Temple's bound for an excited level of LiH₆⁸⁺ as a piece of the body-centred cubic lattice

Nuclei 1–7, of charges 1, 1, 3, 1, 1, 1, 1, are fixed at (0,0,1), (0,2,1), (1,1,0), (1,1,2), (1,3,2), (2,0,1) and (3,1,2), in units of 1.5/√3. An electron in ℝ³, at distances r₁, …, r₇ from them, has H = −½Δ − 1/r₁ − 1/r₂ − 3/r₃ − 1/r₄ − 1/r₅ − 1/r₆ − 1/r₇ in atomic units. We enclose the lowest level E that transforms like x−y under Cs, about the centroid, from a trial function's mean ⟨H⟩ and variance σ².

Bounds are rounded outwards (lower ones down, upper ones up), and gaps come from the printed numbers. Each basis's ⟨H⟩ and Eckart's numerator are rounded up, and ρ and Eckart's denominator down.

The point group Cs makes the sites within {2,6} and {5,7} equivalent. The distances, which the sums use unrounded, are
site | to 1 | to 2 | to 3 | to 4 | to 5 | to 6 | to 7 | others' charge/distance, summed
1 | 0 | 1.73 | 1.5 | 1.5 | 2.87 | 1.73 | 2.87 | 4.52
2 | 1.73 | 0 | 1.5 | 1.5 | 1.5 | 2.45 | 2.87 | 4.67
3 | 1.5 | 1.5 | 0 | 1.73 | 2.45 | 1.5 | 2.45 | 3.39
4 | 1.5 | 1.5 | 1.73 | 0 | 1.73 | 1.5 | 1.73 | 4.89
5 | 2.87 | 1.5 | 2.45 | 1.73 | 0 | 2.87 | 2.45 | 3.57

All trial functions below have E's symmetry. If ρ is at most the next level of that symmetry, then ⟨(H−E)(H−ρ)⟩ ≥ 0, so E ≥ ⟨H⟩ − σ²/(ρ − ⟨H⟩) once ⟨H⟩ < ρ. Birman–Schwinger with N Sturmian shells on each of the 7 sites and a bounded tail certifies these floors under the first three such levels:
N | lowest | second | third | time
2 | −6.87 | −6.70 | −6.12 | 50 ms
4 | −5.01 | −3.94 | −3.53 | 60 ms
6 | −4.88 | −3.70 | −3.28 | 0.2 s
8 | −4.87 | −3.67 | −3.26 | 0.7 s
10 | −4.857 | −3.655 | −3.253 | 3.0 s
So take ρ = −3.66.

As a first trial function u, add up
5e^(−0.4rᵢ²) + 10e^(−2rᵢ²) + e^(−12rᵢ²) for i = 2, and its negative for i = 6;
3e^(−2rᵢ²) for i = 5, and its negative for i = 7.
With T = −½Δ and V = T − H, normalized u has ⟨T⟩ = 1.403, ⟨V⟩ = 5.916, ‖Tu‖² = 4.39, 2⟨Tu,Vu⟩ = 20.98 and ⟨V²⟩ = 38.36. So ⟨H⟩ is in [−4.514, −4.513] and σ² = ‖Hu‖² − ⟨H⟩² ≈ 4.39 − 20.98 + 38.36 − 20.37, from unrounded integrals, is at most 1.41, which gives E ≥ −4.514 − 1.41/0.853 ≥ −6.17.

Now give each site Gaussians with exponents 0.04×2.5ʲ, j = 0–32 for s, 0–16 for p, 0–7 for d and 2–5 for f, and keep their combinations of that symmetry; the interval integrals take 67 s. Temple uses the Ritz vector, and Lehmann's bound is Temple's maximized over the basis, which grows in j or in angular momentum, whichever gives the smaller σ². The split is the percentage of σ² within 0.06 of a site, from 0.06 to 0.6, and beyond 0.6 (uncertified).
basis | size | ⟨H⟩ | σ² ≤ | split | Temple | Lehmann | its gap/(−E)
s, j≤4 | 10 | −4.586 | 1.36 | 24/43/33 | −6.06 | −5.91 | 27%
sp, j≤4 | 55 | −4.822 | 0.805 | 34/54/12 | −5.52 | −5.44 | 13%
sp, j≤7 | 88 | −4.844 | 0.326 | 70/16/14 | −5.12 | −5.08 | 4.9%
sp, j≤11 | 132 | −4.8453 | 0.119 | 41/21/38 | −4.946 | −4.923 | 1.6%
spd, j≤11 | 260 | −4.8522 | 0.0469 | 94/2/4 | −4.892 | −4.889 | 0.76%
spd, j≤16 | 315 | −4.85221 | 0.00720 | 63/12/25 | −4.8583 | −4.8576 | 0.11%
spd, j≤21 | 325 | −4.85221 | 0.00336 | 21/25/54 | −4.8551 | −4.8543 | 0.043%
spdf, j≤21 | 417 | −4.852359 | 0.000577 | 81/6/13 | −4.85285 | −4.85282 | 0.0095%
spdf, j≤26 | 427 | −4.852359 | 0.000164 | 32/20/48 | −4.85250 | −4.85248 | 0.0025%
spdf, j≤32 | 439 | −4.8523596 | 0.000121 | 8/27/65 | −4.852462 | −4.852441 | 0.0017%
In the last row Temple's bound is 0.000121/1.19 ≈ 0.00010 under ⟨H⟩, and beats the Sturmian floor −4.857.

Raising the top exponent from 954 to 93132 divides σ² by 6.5 and lifts Temple's bound by 0.034, while the unrounded ⟨H⟩ moves by 2×10⁻⁶. A missing cusp costs variance in proportion to (charge × ψ)² at the site. The best ψ has |ψ| < 0.0001 at {1}, |ψ| = 0.60 at {2,6}, |ψ| < 0.0001 at {3}, |ψ| < 0.0001 at {4} and |ψ| = 0.16 at {5,7}, which, counting every site, predicts shares of <1%, 93%, <1%, <1% and 7%; within 0.06 of the sites, the row spd, j≤11 has <1%, 93%, <1%, <1% and 7%.

Leaving out some of the 439 functions moves the two unrounded bounds as follows:
left out | ⟨H⟩ rises by | Lehmann falls by
j>11 | 1.7×10⁻⁶ | 0.034
exponents up to 0.1 | 2.6×10⁻⁷ | 1.5×10⁻⁶
p | 0.012 | 0.034
d | 0.0034 | 0.020
f | 0.00014 | 0.0015
those on {1} | 0.00016 | 0.0017
those on {2,6} | 0.027 | 0.41
those on {3} | 0.0098 | 0.014
those on {4} | 0.00022 | 0.0028
those on {5,7} | 0.0027 | 0.0020

The second level's floor from N = 2, −6.70, is under E itself and can't serve as ρ. With ρ = −3.94 from N = 4, Temple's last gap would be 0.00013 in place of 0.00010. Lehmann's method with two levels under ρ = −3.26 gives E ≥ −4.852421. Its floor for the second level of this symmetry, with the second Ritz value, puts that level in [−3.64858, −3.64821], which is [1.20377, 1.20422] above E. By Eckart's inequality, at most (⟨H⟩ − E)/(ρ − E) ≤ 6.2×10⁻⁵/1.19 ≤ 5.3×10⁻⁵ of the last Ritz vector's squared norm lies outside the true state. Altogether −4.852421 ≤ E ≤ −4.8523596.